Bounds on the addition energy of a seven-site cluster with 15 bonds in the Hubbard model

The seven sites have one orbital each, and the 15 bonds are 1–2–…–7, 1–4, 1–6, 1–7, 2–5, 2–7, 3–6, 3–7, 4–7 and 5–7. The Hamiltonian is H = −t Σ hᵢⱼ + U Σ nᵢ↑nᵢ↓, where hᵢⱼ = Σσ (c†ᵢσ cⱼσ + h.c.) hops along a bond. Here t = 1 and U = 8, so energies are in units of t.

E(N) is the lowest energy of this finite lattice model with N electrons and any spin. We bound Δ = E(7) + E(5) − 2E(6).

Bounds are rounded outwards (lower ones down, upper ones up, after a tiny safety margin that can shift even round values). Differences and percentages come from the printed numbers.

The one-electron levels are −4.372, 0 (four times), 1.372 and 3, so six free electrons leave an open shell, with four in the four orbitals at 0.

energy | N = 5 | N = 6 | N = 7 | second difference
free electrons | −8.744 | −8.744 | −8.744 | 0.000
least interaction energy | 0 | 0 | 0 | 0
best determinant found (upper bounds) | −5.717 | −5.068 | −2.730 | 1.689
Lanczos vector (upper bounds) | −6.387 | −5.711 | −3.097 | 1.938

The Lanczos vectors have spins 1/2, 0 and 1/2. To prove Δ > 0, lower bounds on E(5) and E(7) must add up to more than 2×(−5.711) = −11.422. For each N we minimize ⟨H⟩ over moments for which ⟨A†B⟩ is a positive semidefinite matrix and ⟨A†(Σnᵢ − N)⟩ = 0, averaging over the 72 permutations of the sites that preserve H, and verify the dual solution in interval arithmetic. For N = 5 and 7 every multiplet has a member with total Sᶻ = ½, so that is fixed too. Operators that lead to an impossible sector are set to annihilate the state. Rung 0 draws A and B from 1, cᵢσ, nᵢ, nᵢ↑nᵢ↓, cᵢ↑cᵢ↓ and the spins Sᵢ, and each later rung adds a family, all together with adjoints, spin-rotated images and i ↔ j.

rung | added | most moments | seconds | E(5) ≥ | E(6) ≥ | E(7) ≥ | Δ ≥ | Δ ≤
0 | – | 39 | 0.1 | −8.745 | −8.745 | −8.001 | −5.324 | 8.006
1 | nᵢ↓cᵢ↑ on the 7 sites | 53 | 0.1 | −7.533 | −7.103 | −4.626 | −0.737 | 4.722
2 | Sᶻᵢcⱼ↑ + S⁻ᵢcⱼ↓ on the 15 bonds | 117 | 0.3 | −6.954 | −6.083 | −3.511 | 0.957 | 2.682
3 | Sᶻᵢcₖ↑ + S⁻ᵢcₖ↓ on the 6 pairs i, k two bonds apart | 154 | 0.5 | −6.751 | −5.816 | −3.167 | 1.504 | 2.148
4 | c†c and cc on all 21 pairs (the D, Q and G conditions) | 202 | 1.1 | −6.577 | −5.754 | −3.150 | 1.695 | 2.024
5 | three-site density matrices, ρ ⪰ 0 on the 33 connected triples | 397 | 2.7 | −6.574 | −5.735 | −3.123 | 1.725 | 1.986
6 | Sᶻᵢ(nⱼ↓ − ½)cⱼ↑ + S⁻ᵢ(nⱼ↑ − ½)cⱼ↓ on the 15 bonds | 441 | 6.0 | −6.546 | −5.718 | −3.111 | 1.765 | 1.952
7 | nᵢcⱼ↑ on the 15 bonds | 502 | 8.7 | −6.537 | −5.713 | −3.105 | 1.780 | 1.942

Rung 2 is the first to prove Δ > 0. By the last, six electrons are favoured over both 5 and 7 for every chemical potential between −5.711 + 6.537 = 0.826 and −3.105 + 5.711 = 2.606. Rung 4 shows that the determinants' 1.689 is too low. The last brackets on the three energies are 0.150, 0.002 and 0.008 wide, which makes that on Δ 0.162 wide, or 8.4% of the trial states' |Δ|.

Rung 7 gives these bounds when it is told less about the sector.

rung 7 with | E(5) ≥ | E(6) ≥ | E(7) ≥ | Δ ≥ | Δ ≤
no condition on Sᶻ | −6.559 | −5.713 | −3.134 | 1.729 | 1.942
only ⟨Σnᵢ⟩ = N | −6.572 | −5.714 | −3.135 | 1.715 | 1.944

These are some of the last rung's uncertified moments, with the symmetry-averaged trial states' in brackets.

moment | N = 5 | N = 6 | N = 7
⟨n₁⟩ | 0.751 (0.748) | 0.908 (0.908) | 0.992 (0.992)
⟨n₇⟩ | 0.492 (0.514) | 0.553 (0.553) | 1.045 (1.048)
Σ⟨nᵢ↑nᵢ↓⟩ | 0.124 (0.150) | 0.202 (0.202) | 0.272 (0.271)

Around other electron numbers, rung 7 gives:

N | E(N) ≥ | E(N) ≤ | Δ ≥ | trial Δ | Δ ≤
2 | −8.039 | −8.038 | – | – | –
3 | −7.560 | −7.557 | −0.067 | 0.002 | 0.008
4 | −7.142 | −7.074 | 0.051 | 0.204 | 0.340
5 | −6.537 | −6.387 | −0.081 | −0.011 | 0.289
6 | −5.713 | −5.711 | 1.780 | 1.938 | 1.942
7 | −3.105 | −3.097 | 3.535 | 3.748 | 3.764
8 | 3.054 | 3.265 | 0.665 | 0.774 | 1.196
9 | 10.300 | 10.401 | 0.079 | 0.362 | 0.564
10 | 17.827 | 17.899 | – | – | –